Covering a molecule with small reduced density matrices: 8 electrons in 8 orbitals of vinyl chloride with its H4–C1–C2–Cl dihedral at 180°

Vinyl chloride (C₂H₃Cl, SMILES C=CCl, with its heavy atoms numbered from the left), with its H4–C1–C2–Cl dihedral at 180°. Bond lengths in Å: C1–C2 1.32; C2–Cl 1.72; C1–H5 1.08. We keep 8 electrons in 8 localized RHF/6-31G orbitals, and freeze the other 24. Filled in the mean field: 1 = σ(C1–C2), 2 = σ(C2–Cl), 3 = σ(C1–H5), 4 = π(C1–C2). Empty: 5 = π*(C1–C2), 6 = σ*(C2–Cl), 7 = σ*(C1–H5), 8 = σ*(C1–C2).

H = Σ h_pq E_pq + ½ Σ (pq|rs)(E_pq E_rs − δ_qr E_ps), where E_pq = a_p†a_q + b_p†b_q, and a and b annihilate up and down electrons. Our bounds are for this finite model, defined by these rounded integrals, with h_pq = h_qp, (pq|rs) = (qp|rs) = (rs|pq) and all others zero. Repulsion integrals under 15 were replaced by their mean field. All energies are in millihartree.
h11 = −4249, h22 = −3360, h33 = −3405, h44 = −3265, h55 = −3069, h66 = −2666, h77 = −2504, h88 = −2920, h12 = −129, h13 = −141, h16 = −45, h17 = −52, h18 = −25, h23 = −32, h26 = −469, h27 = 16, h28 = 88, h36 = 29, h37 = −384, h38 = −141, h45 = −10, h67 = −91, h68 = 85, h78 = −49
(11|11) = 764, (11|22) = 380, (11|33) = 414, (11|44) = 520, (11|55) = 518, (11|66) = 426, (11|77) = 421, (11|88) = 682, (22|22) = 619, (22|33) = 237, (22|44) = 345, (22|55) = 360, (22|66) = 550, (22|77) = 233, (22|88) = 381, (33|33) = 692, (33|44) = 371, (33|55) = 399, (33|66) = 245, (33|77) = 645, (33|88) = 429, (44|44) = 458, (44|55) = 465, (44|66) = 368, (44|77) = 366, (44|88) = 500, (55|55) = 495, (55|66) = 388, (55|77) = 394, (55|88) = 521, (66|66) = 548, (66|77) = 243, (66|88) = 427, (77|77) = 650, (77|88) = 435, (88|88) = 662
(13|13) = 16, (14|14) = 66, (15|15) = 25, (16|16) = 24, (17|17) = 19, (18|18) = 143, (26|26) = 138, (34|34) = 18, (35|35) = 26, (37|37) = 158, (38|38) = 22, (45|45) = 140, (48|48) = 28, (56|56) = 19, (57|57) = 18, (58|58) = 41, (68|68) = 26, (78|78) = 23
(11|16) = −18, (11|26) = 118, (11|28) = −25, (11|37) = 103, (11|38) = 33, (22|12) = 21, (22|16) = 31, (22|18) = −73, (22|27) = −16, (22|37) = 22, (22|38) = 21, (22|45) = −96, (33|13) = 24, (33|17) = 26, (33|18) = 85, (33|26) = 35, (33|28) = −19, (33|36) = −29, (33|45) = 112, (33|68) = −17, (44|26) = 89, (44|37) = 74, (44|38) = 17, (55|26) = 94, (55|37) = 87, (66|12) = 17, (66|16) = 21, (66|18) = −90, (66|26) = 55, (66|37) = 30, (66|38) = 23, (66|45) = −104, (77|13) = 16, (77|17) = 19, (77|18) = 90, (77|26) = 36, (77|28) = −19, (77|36) = −25, (77|45) = 107, (88|16) = −16, (88|26) = 118, (88|28) = −18, (88|37) = 109, (88|38) = 22, (88|67) = −15
(12|16) = 16, (13|17) = 15, (14|35) = 18, (14|58) = 48, (15|48) = 26, (16|68) = −20, (17|78) = 18, (18|26) = −40, (18|37) = 37, (18|45) = 108, (24|56) = −15, (25|56) = 15, (26|45) = −41, (28|68) = 17, (34|35) = 21, (34|57) = 16, (35|47) = 15, (35|57) = 19, (37|45) = 36, (38|78) = 18, (46|56) = −15

We want to raise a lower bound on the energy E of the lowest singlet by treating small clusters of orbitals exactly. Which clusters should they be, and how much does it matter that they agree where they overlap? The variational 2-RDM (two-electron reduced density matrix) lower bound, or bootstrap, is a semidefinite program. Its unknowns are the one- and two-body moments (expectation values), and it minimizes ⟨H⟩ under conditions that the true state meets. The moments that it finds, the minimizer, need not be those of any state. They can be taken real, and averaged over spin rotations and the changes of orbitals' signs that leave H unchanged. We start with the sum rules ⟨N⟩ = 8, ⟨E_pq N⟩ = 8⟨E_pq⟩ and ⟨S²⟩ = 0, and with ⟨O†O⟩ ≥ 0 for every O that removes two electrons (the P condition), adds two (Q) or moves one (G). At each step we try several further conditions, and keep the cheapest that gains at least half as much as the best.

For orbital 1, say, n1 = E11, m1 = 2 − n1, S1 is its spin, and z1, s1 and d1 project on zero, single and double occupation. A configuration lists the number of electrons in each orbital. The upper bound comes from a truncated configuration-interaction (CI) trial state, here multireference CISD (up to two electrons moved from 22220000 or 22202000), at −17241.367. Its main configurations, with their weights rounded down, are 22220000 94.0%, 22202000 3.1%, 12211001 0.69%, 22020020 0.68%, 20220200 0.65%, 02220002 0.22%. We build several such states with the help of full CI, which is affordable here, and pick one with a small error. Full CI also guides the search, by showing how much is left to gain. Numbers are computed in floating point unless they are called proved. Proved bounds are rounded outwards. Unproved energies and gains can be off by 1 in their last digit, as we round them so that they add up. Working uses the printed numbers, an expectation value given without working uses the unrounded moments, and a 0 may be a small number rounded.

Step 1. P, Q and G give −17250.473, which leaves a gap of 9.106. We show a few of the moments, rounded, in units of 10⁻⁴. We mostly pick ones that differ a lot from the trial state's, or that a test below depends on.
moment | meaning | trial state | minimizer
z1 | σ(C1–C2) empty | 27 | 47
z3 | σ(C1–H5) empty | 74 | 106
m1m3 | holes in σ(C1–C2) times holes in σ(C1–H5) | 6 | 134
m3n8 | holes in σ(C1–H5) times electrons in σ*(C1–C2) | 8 | 127
S1·S5 | spin correlation of σ(C1–C2) and π*(C1–C2) | 17 | 33
S3·S4 | spin correlation of σ(C1–H5) and π(C1–C2) | −12 | −19
E51E84 | electrons from σ(C1–C2) to π*(C1–C2) and from π(C1–C2) to σ*(C1–C2) | 59 | −135
Against the trial state, the minimizer changes the terms of H that move no electrons by +13.97. Among the others, it saves most on moving two electrons from σ(C1–C2) and π(C1–C2) to π*(C1–C2) and σ*(C1–C2) (−3.64), then a pair from σ(C1–H5) to σ*(C1–H5) (−3.49), then a pair from π(C1–C2) to π*(C1–C2) (−2.49).
With K = n5 + n6 + n7 + n8 electrons excited, ⟨K(K − 1)⟩/⟨K⟩ would be 1 for double excitations alone. It is 1.06 in the trial state and 1.85 in the minimizer, whose excitations come in larger bunches.

Erdahl's T1 condition is ⟨O†O + OO†⟩ ≥ 0 for any sum O of products of three annihilators. The three-body terms cancel. T2 is like T1, but for products of a creator followed by two annihilators. The negative eigenvalues of the whole T1 matrix, over spin orbitals, add up to −2199 in those units, with most weight on products of the orbitals 357 (5%), 157 (4%), 246 (3%) and 156 (3%). Those of T2 add up to −11710, led by 4†37 (2%), 5†45 (2%), 5†37 (2%) and 7†37 (2%).

To find the numbered tests, we scan thousands of simple inequalities at the minimizer, and pick a few that it breaks, favouring short ones with a large estimated gain.

(1) The spin of π*(C1–C2) can couple to σ(C1–C2) only while that holds one electron, and S1·S5 is −¾ in a singlet and ¼ in a triplet. So S1·S5 ≤ ¼ s1.
⟨¼ s1 − S1·S5⟩ = ¼(72) − 33 = −15, which is impossible. The trial state gives 3.4.

(2) An odd number of electrons in π(C1–C2) leaves a net spin. With Y = m4 − 1 and T = 2 S3 + S4, Y + 2Tz is odd, so its square is at least 1, and averaging over rotations gives 3Y² + 4T² ≥ 3.
⟨Y²⟩ = ⟨1 − m4 + 2 z4⟩ = 10000 − 850 + 2(371) = 9892
⟨T²⟩ = ⟨3 s3 + ¾ s4 + 4 S3·S4⟩ = 3(8) + ¾(108) + 4(−19) = 29
⟨3Y² + 4T² − 3⟩ = 3(9892) + 4(29) − 30000 = −208, which is impossible. The trial state gives 79.

We can ask that a few orbitals have a positive reduced density matrix, with only the electron numbers and spins that the other orbitals can complete. Its higher moments are new unknowns, shared with any other condition on those orbitals.
A condition's cost is its number of Lagrange multipliers: one for an equation or inequality, and r(r + 1)/2 for each spin block with r rows, which makes 6304 for P, Q and G. Its least eigenvalue is that of its matrix at the current minimizer, in the moments' units, with a row for each distinct product of operators. Its gain is the rise in the bound when we add it and solve again. A density matrix has a row for each allowed state. Higher moments are chosen to make the least eigenvalue as large as possible, even where kept conditions share them.
We rank the small sets of orbitals by an estimate of their gain, and try the leading ones and a few others. Once we have kept two sets of four orbitals, we rank only sets of three, and try a set of four only if a test points to it or it was a runner-up in the last step.
condition | cost | least eigenvalue | gain
density matrix of {1,5} | 15 | −7.4 | 0.142
density matrix of {3,4} | 15 | −2.1 | 0.158
density matrix of {1,5,8} | 105 | −1.9 | 0.947
density matrix of {2,3,8} | 105 | −0.65 | 0.010
density matrix of {3,4,7} | 105 | −2.1 | 0.837
density matrix of {3,5,7} | 105 | −1.2 | 0.726
density matrix of {1,4,5,8} | 945 | −0.59 | 1.801
density matrix of {3,4,5,7} | 945 | −0.86 | 2.238
We keep the density matrix of {3,4,5,7}, and the gap falls to 6.868.

T2′ extends T2 by letting each of its two squares add its own single annihilators, on any of the same orbitals, to O. Braces limit O to some orbitals. Doublet or quartet limits O to that spin. An independent density matrix keeps its higher moments to itself, which matters only if it has two or more orbitals in common with another. Occupation probabilities are only the diagonal of a density matrix: each pattern of up and down electrons on the orbitals gets a nonnegative probability. Three-positivity is ⟨O†O⟩ ≥ 0 for every O with terms of degree one and three, with the three-body moments as new unknowns.
How much of that density matrix was needed? Each of these follows from it, and is tried in its place.
condition | cost | least eigenvalue | gain | part of its gain
occupation probabilities of {3,4,5,7} | 136 | −0.16 | 0.199 | 9%
T1 on {3,4,5,7} | 220 | −33 | 1.525 | 68%
quartet T2 on {3,4,5,7} | 300 | −28 | 1.847 | 83%
density matrices of {3,4,5}, {3,4,7}, {3,5,7} and {4,5,7} | 420 | −2.1 | 0.961 | 43%
independent density matrices of {3,4,5}, {3,4,7}, {3,5,7} and {4,5,7} | 420 | – | 0.929 | 42%
T2′ on {3,4,5,7} | 2928 | −54 | 2.011 | 90%
T1 on {3,4,5,7} plus T2′ on {3,4,5,7} | 3148 | – | 2.020 | 90%
three-positivity on {3,4,5,7} | 5732 | −47 | 2.226 | 99%

Step 2.
moment | meaning | trial state | minimizer
d8 | σ*(C1–C2) doubly occupied | 27 | 41
m1m3 | holes in σ(C1–C2) times holes in σ(C1–H5) | 6 | 136
m3n8 | holes in σ(C1–H5) times electrons in σ*(C1–C2) | 8 | 129
S4·S8 | spin correlation of π(C1–C2) and σ*(C1–C2) | 17 | 28
E51E84 | electrons from σ(C1–C2) to π*(C1–C2) and from π(C1–C2) to σ*(C1–C2) | 59 | −85
⟨K(K − 1)⟩/⟨K⟩ is 1.73, against 1.06 in the trial state.

(3) The spin of π(C1–C2) can couple to σ*(C1–C2) only while that holds one electron. So S4·S8 ≤ ¼ s8.
⟨¼ s8 − S4·S8⟩ = ¼(78) − 28 = −8.5, which is impossible. The trial state gives 3.2.

(4) The spin of σ*(C1–C2) can't pair fully with σ(C1–C2) and π*(C1–C2) at once. They have spin j ≤ 1, and its product with a spin ½ is at least −(j + 1)/2. So S8·(S1 + S5) ≥ −s8.
⟨s8 + S1·S8 + S5·S8⟩ = 78 + (−47) + (−47) = −16, which is impossible. The trial state gives 3.6.

condition | cost | least eigenvalue | gain if independent | gain
density matrix of {4,8} | 15 | −4.4 | – | 0.093
density matrix of {1,4,8} | 105 | −1.1 | – | 0.623
density matrix of {1,5,7} | 105 | −2.1 | 0.174 | 0.176
density matrix of {1,5,8} | 105 | −2.1 | – | 0.779
density matrix of {5,6,8} | 105 | −0.26 | – | 0.001
density matrix of {1,3,5,8} | 945 | −0.59 | 1.491 | 1.573
density matrix of {1,4,5,8} | 945 | −0.64 | 1.444 | 1.453
We keep the density matrix of {1,3,5,8}, and the gap falls to 5.295.

Step 3.
moment | meaning | trial state | minimizer
m1m2 | holes in σ(C1–C2) times holes in σ(C2–Cl) | 7 | 119
m1n6 | holes in σ(C1–C2) times electrons in σ*(C2–Cl) | 12 | 130
m2n6 | holes in σ(C2–Cl) times electrons in σ*(C2–Cl) | 297 | 373
E62² | a pair from σ(C2–Cl) to σ*(C2–Cl) | −1626 | −1780
E42E65 | electrons from σ(C2–Cl) to π(C1–C2) and from π*(C1–C2) to σ*(C2–Cl) | 148 | 311
⟨K(K − 1)⟩/⟨K⟩ is 1.66, against 1.06 in the trial state.

The negative eigenvalues of T1 add up to −1464, led by 256 (6%), 156 (4%), 267 (4%) and 237 (4%). Those of T2 add up to −7016, led by 5†45 (2%), 6†26 (2%), 4†45 (2%) and 2†26 (2%).

(5) This tests the amplitude for moving two electrons from σ(C2–Cl) and π*(C1–C2) to π(C1–C2) and σ*(C2–Cl) with the T2′ operators u = E65a6, v = a2E25 and w = E24a6, writing (u,v) for ⟨u†v + vu†⟩.
(u,u) = ⟨n6 − d6 − 2 S5·S6⟩ = 210 − 93 − 2(−2) = 121
(v,v) = ⟨m2 − z2 − 2 S2·S5⟩ = 200 − 82 − 2(9) = 100
(w,w) = ⟨m4 − ½ m2m4 + ½ m2n6 − ½ m4n6 − 2 S2·S4⟩ = 801 − ½(122) + ½(373) − ½(123) − 2(−5) = 875
(u,v) = ⟨−¼ m2n6 + S2·S6⟩ = −¼(373) + (−16) ≈ −109
(u,w) = ⟨E42E65⟩ = 311
(v,w) = ⟨½ E62E45⟩ = ½(−276) = −138
For O = 4u + 3v − w, (O,O) = 16(121) + 9(100) + 875 + 24(−109) − 8(311) − 6(−138) = −565, which is impossible. The trial state gives 584.

condition | cost | least eigenvalue | gain if independent | gain
density matrix of {1,2,6} | 105 | −1.6 | – | 0.304
density matrix of {1,2,8} | 105 | −1.2 | 0.111 | 0.142
density matrix of {1,4,8} | 105 | −0.41 | 0.018 | 0.024
density matrix of {1,5,6} | 105 | 0.17 | 0.000 | 0.000
density matrix of {1,6,8} | 105 | −0.83 | 0.089 | 0.144
density matrix of {2,4,5,6} | 945 | −0.73 | 0.419 | 0.419
The last addition has cut the gain of the density matrix of {1,4,8} from 0.623 to 0.024. We keep the density matrix of {1,2,6}, and the gap falls to 4.991.

In one more step we solve with 6 conditions, but the one that we would keep narrows the gap by only 5%. We stop without it.

These three additions cost 1995. Leaving out each addition in turn would lose 2.262, 1.547 and 0.304. For comparison, P, Q and G would leave 3.188 with all of T1 at a cost of 15792, or 1.381 with all of T2′ at a cost of 164856.

For the conditions that we kept, the Lagrange multipliers write H as a constant plus terms with nonnegative expectation values (a sum-of-squares certificate, too long to print). Rounding them and the trial state, checking in exact arithmetic and rounding the result outwards proves −17246.358 ≤ E ≤ −17241.366.
Evaluating the certificate in the trial state shows where the remaining gap is, rounded so as to add up: 0.479 in P, 0.316 in Q, 3.330 in G, 0.268 in the density matrix of {3,4,5,7}, 0.451 in the density matrix of {1,3,5,8} and 0.147 in the density matrix of {1,2,6}. Full CI gives −17242.580, so 1.213 of the gap is the trial state's own error.